An infinite trigonal-prismatic (1H) layer of SnTe₂, with a cell of 7.7 bohr and model ions

The sheet has two axes of 7.7 bohr at 120°, and each cell holds Sn at (0, 0, 0) and Te at (1/3, 2/3, 3.3), (1/3, 2/3, −3.3), given as two fractions of those axes and a height z in bohr. The atoms are clamped model ions, with Z = 4, r_c = 1.1 for Sn, and Z = 6, r_c = 1 for Te. They repel as point charges, and attract an electron by −Z[erf(2r/r_c + 2) + erf(2r/r_c − 2)]/2r. Electrons, N = 16 per cell, move in all of three-dimensional space with kinetic energy p²/2 and repulsion 1/r (atomic units). Bound the ground-state energy per cell, e, in the limit of large periodic supercells.

Bounds are rounded outwards (lower ones down, upper ones up). Gaps and percentages come from the printed numbers.

From below. Replace the repulsion by erf(r/s)/r with s = 1.8, which is smaller and has a positive Fourier transform. Its energy then lies above its tangent at any reference charge (Onsager). Neutralize each ion by Gaussian clouds ∝ exp(−r²/w²), with the charges Sn 4 (w = 2.5); Te 6 (w = 2). The electrons become independent, and a cloud of charge q adds q erf(r/√(w² + s²))/r to its ion's potential, which makes it short-ranged:

r | 0.5 | 1 | 2 | 3 | 5
Sn | 0.96 | −0.18 | −0.70 | −0.22 | −0.017
Te | 1.5 | −0.60 | −0.87 | −0.23 | −0.010

The constants per cell are −N/(s√π) = −5.015 for the electrons' self-energy, −14.392 for the clouds', and 0.964 from the leftover repulsions Σqq′ erfc(d/√(w² + w′² + s²))/d between sites at distance d. They come from these pairs, at unrounded d:

pair | d | number per cell | energy
Sn–Te | 5.537 | 6 | 0.859
Te–Te | 6.600 | 1 | 0.029
Sn–Sn | 7.700 | 3 | 0.038
Te–Te | 7.700 | 6 | 0.033
Sn–Te | 9.484 | 6 | 0.004
others | – | – | 0.0005

Neumann walls can only lower the levels, so cut space at a centred slab of thickness 18. Outside it the potential exceeds −0.0030, so nothing there lies below the Fermi level, −0.171. Each screened ion's potential is negative from the walls on, so adding its mirror images lowers the potential inside and makes it periodic. Those bands are certified with 1774 cosine and plane waves, where a Schur complement for the others costs 0.0083, and on 100 k-points, where concavity in k costs 0.024. With both allowances they sum to at least −5.369, and the occupied ones, with all but the farthest waves' part of that complement, are:

band | parity | near k = 0 | sampled range | electrons | energy
1 | even in z | −0.605 | −0.605 to −0.566 | 2 | −1.161
2 | odd in z | −0.558 | −0.558 to −0.532 | 2 | −1.082
3 | even in z | −0.349 | −0.400 to −0.349 | 2 | −0.760
4 | even in z | −0.213 | −0.298 to −0.213 | 2 | −0.556
5 | odd in z | −0.203 | −0.288 to −0.203 | 2 | −0.520
6 | even in z | −0.213 | −0.275 to −0.213 | 2 | −0.503
7 | odd in z | −0.172 | −0.235 to −0.172 | 2 | −0.406
8 | odd in z | −0.172 | −0.186 to −0.171 | 2 | −0.356
The energies total −5.344. Concavity, the farthest waves and rounding take off another 0.025.

From above. Take Bloch orbitals that vanish on the walls (1683 waves, periodic parts frozen around each of 25 k-points). Confining the electric field to the slab can only raise its energy (Thomson), which bounds the electrostatics by an Ewald sum over mirror images, whose cores only repel. The freezing damps exchange at separation r by no more than a factor 1 − (r/18)², and what lies beyond is negative and dropped.

trial state | kinetic | ions and Hartree ≤ | exchange ≤ | e ≤ | time
unpolarized | 6.039 | −21.743 | −4.014 | −19.71 | 22 s

The lower bound depends on the clouds as follows, each with its own s. The sums list the three constants in the order above, and gaps are relative to the trial state's exchange energy.

clouds | s | constants + bands | e ≥ | gap to −19.71, over 4.014 | time
points (w = 0) | 2.6 | −3.472 − 19.096 + 0.070 − 3.864 | −26.37 | 166% | 4 s
Sn 4 (w = 2.5); Te 6 (w = 2) | 1.8 | −5.015 − 14.392 + 0.964 − 5.369 | −23.82 | 102% | 4 s

At fixed clouds, s trades two losses, measured here in the best trial state: the dropped repulsion erfc(r/s)/r, mirror images included, and the energy of the density's fluctuations about its mean.

s | dropped repulsion | fluctuations | constants + bands | e ≥
0.81 | 0.366 | 7.44 | −11.144 − 16.296 + 0.493 − 1.290 | −28.24
1.3 | 0.960 | 3.61 | −6.944 − 15.446 + 0.664 − 2.706 | −24.44
1.8 | 1.86 | 2.07 | −5.015 − 14.392 + 0.964 − 5.369 | −23.82
2.2 | 2.79 | 1.44 | −4.103 − 13.504 + 1.323 − 7.953 | −24.24
2.7 | 4.18 | 0.978 | −3.343 − 12.418 + 1.960 − 11.572 | −25.38

The walls can also be moved in. The spreads are the electrons' uncertified rms z.

slab | potential outside ≥ | e ≥ (Neumann) | spread | e ≤ (Dirichlet) | spread
13 | −0.177 | −24.04 | 3.30 | −19.46 | 3.12
16 | −0.018 | −23.83 | 3.21 | −19.69 | 3.22
18 | −0.0030 | −23.82 | 3.19 | −19.71 | 3.24

So −23.82 ≤ e ≤ −19.71, a gap of 0.257 per electron. Per cell it is 102% of the trial exchange energy and 21% of the upper bound's size. Narrowing the slab to 13 costs 0.22 below and 0.25 above. At s = 1.8 the two losses make up 45.3% and 50.4% of the gap, and the band sum's allowances 0.8%, which leaves 3.5% for the rest.